Lehmann's bounds on two ¹A₁ levels of BH₃⁶⁺ (regular tetrahedron, R = 2 bohr)

Two electrons move in the continuum around fixed nuclei: B, H(1), H(2) and H(3) form a regular tetrahedron of edge R, where R = 2. In atomic units Ĥ = h₁ + h₂ + 1/r₁₂, with h = −∇²/2 − 5/r_B − 1/r_H(1) − 1/r_H(2) − 1/r_H(3). Energies omit the nuclear repulsion, 3·1/2 + 3·5/2 = 9. The point group is C3v, with B at (0, 0, 0.61), H(1) at (1.15, 0, −1.02), H(2) at (−0.58, 1.00, −1.02) and H(3) at (−0.58, −1.00, −1.02). In the sector ¹A₁ (totally symmetric), the levels are E₀ ≤ E₁ ≤ …, with each multiplet counted once. Enclose the lowest few together.

Energy bounds are rounded outwards (lower ones and ρ down, upper ones up), and certified gaps are rounded up. The height above E₀ and its percentage come from the printed bounds.

The states of h below −2.62 are counted by the eigenvalues above 1 of its Birman–Schwinger kernel. Expanding that in 1540 Sturmians, with a bound on the rest, shows that eigenvalue number 12 is at most 0.962, so there are only 11: 5×a₁ + 3×e. Gaussian orbitals |i⟩ approximate those, and 2×e + 3×a₁ more, marked °, allow for correlation. Bounds on their residuals prove h ≥ Σ eᵢ|i⟩⟨i| − 2.62(1 − P), where P projects on all 18. These are the main ones used below, with their radius about the centre of charge, their mean inverse distance from each kind of centre (which shows where they sit) and their e:

orbital | √⟨r²⟩ | ⟨1/r_B⟩ | ⟨1/r_H(1)⟩ | e
1a₁ | 0.700 | 5.00 | 0.50 | −14.002
2a₁ | 1.04 | 1.12 | 0.71 | −5.124
3a₁ | 1.53 | 1.29 | 0.41 | −4.320
4a₁ | 1.6 | 0.80 | 0.76 | −3.509
5a₁ | 2.1 | 0.62 | 0.50 | −2.726
6a₁° | 1.4 | 2.35 | 0.51 | −1.634
7a₁° | 1.3 | 2.05 | 0.61 | −1.075

Without repulsion a configuration has its bare energy, the sum of its e. A state with an electron outside P is only known to lie above −14.002 − 2.62 = −16.622, a ceiling on every bound from these orbitals. Bazley's projection restores part of the repulsion: by Cauchy–Schwarz, 1/r₁₂ is at least the operator that is (Q r₁₂ Q)⁻¹ on a set Q of configurations and 0 elsewhere, so that replacement lowers every level.

Alone in Q, a configuration is lifted by 1/⟨r₁₂⟩, which is less than its true ⟨1/r₁₂⟩, while the others stay at their bare energies. The lowest few are:

sector | configuration | bare | ⟨r₁₂⟩ | bare + 1/⟨r₁₂⟩ | ⟨1/r₁₂⟩
¹A₁ | (1a₁)² | −14.002 − 14.002 = −28.004 | 0.4376 | −25.72 | 3.12
¹A₁ | 1a₁ 2a₁ | −14.002 − 5.124 = −19.126 | 1.229 | −18.31 | 1.11
¹A₁ | 1a₁ 3a₁ | −14.002 − 4.320 = −18.322 | 1.098 | −17.41 | 1.27
¹A₁ | 1a₁ 4a₁ | −14.002 − 3.509 = −17.511 | 1.883 | −16.98 | 0.791
¹A₁ | 1a₁ 5a₁ | −14.002 − 2.726 = −16.728 | 2.031 | −16.24 | 0.612
¹A₁ | 1a₁ 6a₁° | −14.002 − 1.634 = −15.636 | 1.030 | −14.67 | 1.91
¹A₁ | 1a₁ 7a₁° | −14.002 − 1.075 = −15.077 | 1.101 | −14.17 | 1.87

That projection supplies a ρ ≤ Eₙ. Take the lowest n Ritz functions ψ of K correlated Gaussians, with upper bounds λ and residuals r = (Ĥ − λ)ψ. If their matrix of (Ĥ − x)(Ĥ − ρ) has k negative eigenvalues, then at least k levels lie between x and ρ, so Eₙ₋ₖ > x. That is Lehmann's bound. Even with half its kinetic energy, h is certified to stay above −30. So with T the electrons' kinetic energy and any s > 0, Ĥ + c ≥ (T + s)/2 for c = 60 + s/2. Dividing the product by Ĥ + c gives a weighted bound, in which (ρ + c)μ takes the place of ‖r‖² when x is near λ, for a certified μ ≥ 2⟨r|(T + s)⁻¹|r⟩. For comparison, "one by one" estimates the gap from applying that to single functions from the top down, each taking as its ρ the better of the result for the level above and Bazley's bound on it.

¹A₁ has 8·9/2 (a₁⊗a₁) + 5·6/2 (e⊗e) = 51 configurations. With Q made from the lowest orbitals:

orbitals | size of Q | E₀ ≥ | E₁ ≥ | E₂ ≥
1 | 1 | −25.720 | −19.126 | −18.322
2 | 3 | −25.694 | −18.322 | −18.299
4 | 4 | −25.690 | −18.322 | −18.296
5 | 7 | −25.654 | −18.294 | −17.511
8 | 13 | −25.638 | −18.250 | −17.375
11 | 21 | −25.632 | −18.242 | −17.371
14 | 31 | −25.591 | −18.233 | −17.303
18 | 51 | −25.338 | −18.179 | −17.241

Take n = 2, ρ = −17.241, s = 20 and c = 70. In brackets is each Ritz value's gap to its weighted lower bound, with both rounded outwards:

K | λ₀ | λ₁ | seconds
4 | −24.527 (27.686) | −17.674 (13.255) | 0.4
8 | −24.985 (5.036) | −17.982 (7.762) | 0.8
16 | −25.021 (0.219) | −18.120 (2.121) | 2.0
32 | −25.033 (0.028) | −18.142 (0.433) | 5.4
64 | −25.0346 (0.0028) | −18.146 (0.039) | 17
128 | −25.03475 (0.00026) | −18.1469 (0.0051) | 62

At K = 128, the certified gaps compare with the estimates from the matrix's diagonal alone:

level | ‖r‖²/(ρ − λ) | unweighted gap | μ(ρ + c)/(ρ − λ) | weighted gap | one by one
E₀ | 5.21/7.79375 ≈ 0.67 | 0.69 | 3.75×10⁻⁵·52.759/7.79375 ≈ 0.00025 | 0.00026 | 0.00028
E₁ | 4.28/0.9059 ≈ 4.7 | 4.8 | 8.60×10⁻⁵·52.759/0.9059 ≈ 0.0050 | 0.0051 | 0.0050

level | leading configurations (uncertified) | best enclosure | height above E₀
E₀ | (1a₁)² 99% | [−25.03501, −25.03475] | —
E₁ | 1a₁ 2a₁ 92%, 1a₁ 4a₁ 6% | [−18.1520, −18.1469] | [6.88275, 6.88811] (±0.039%)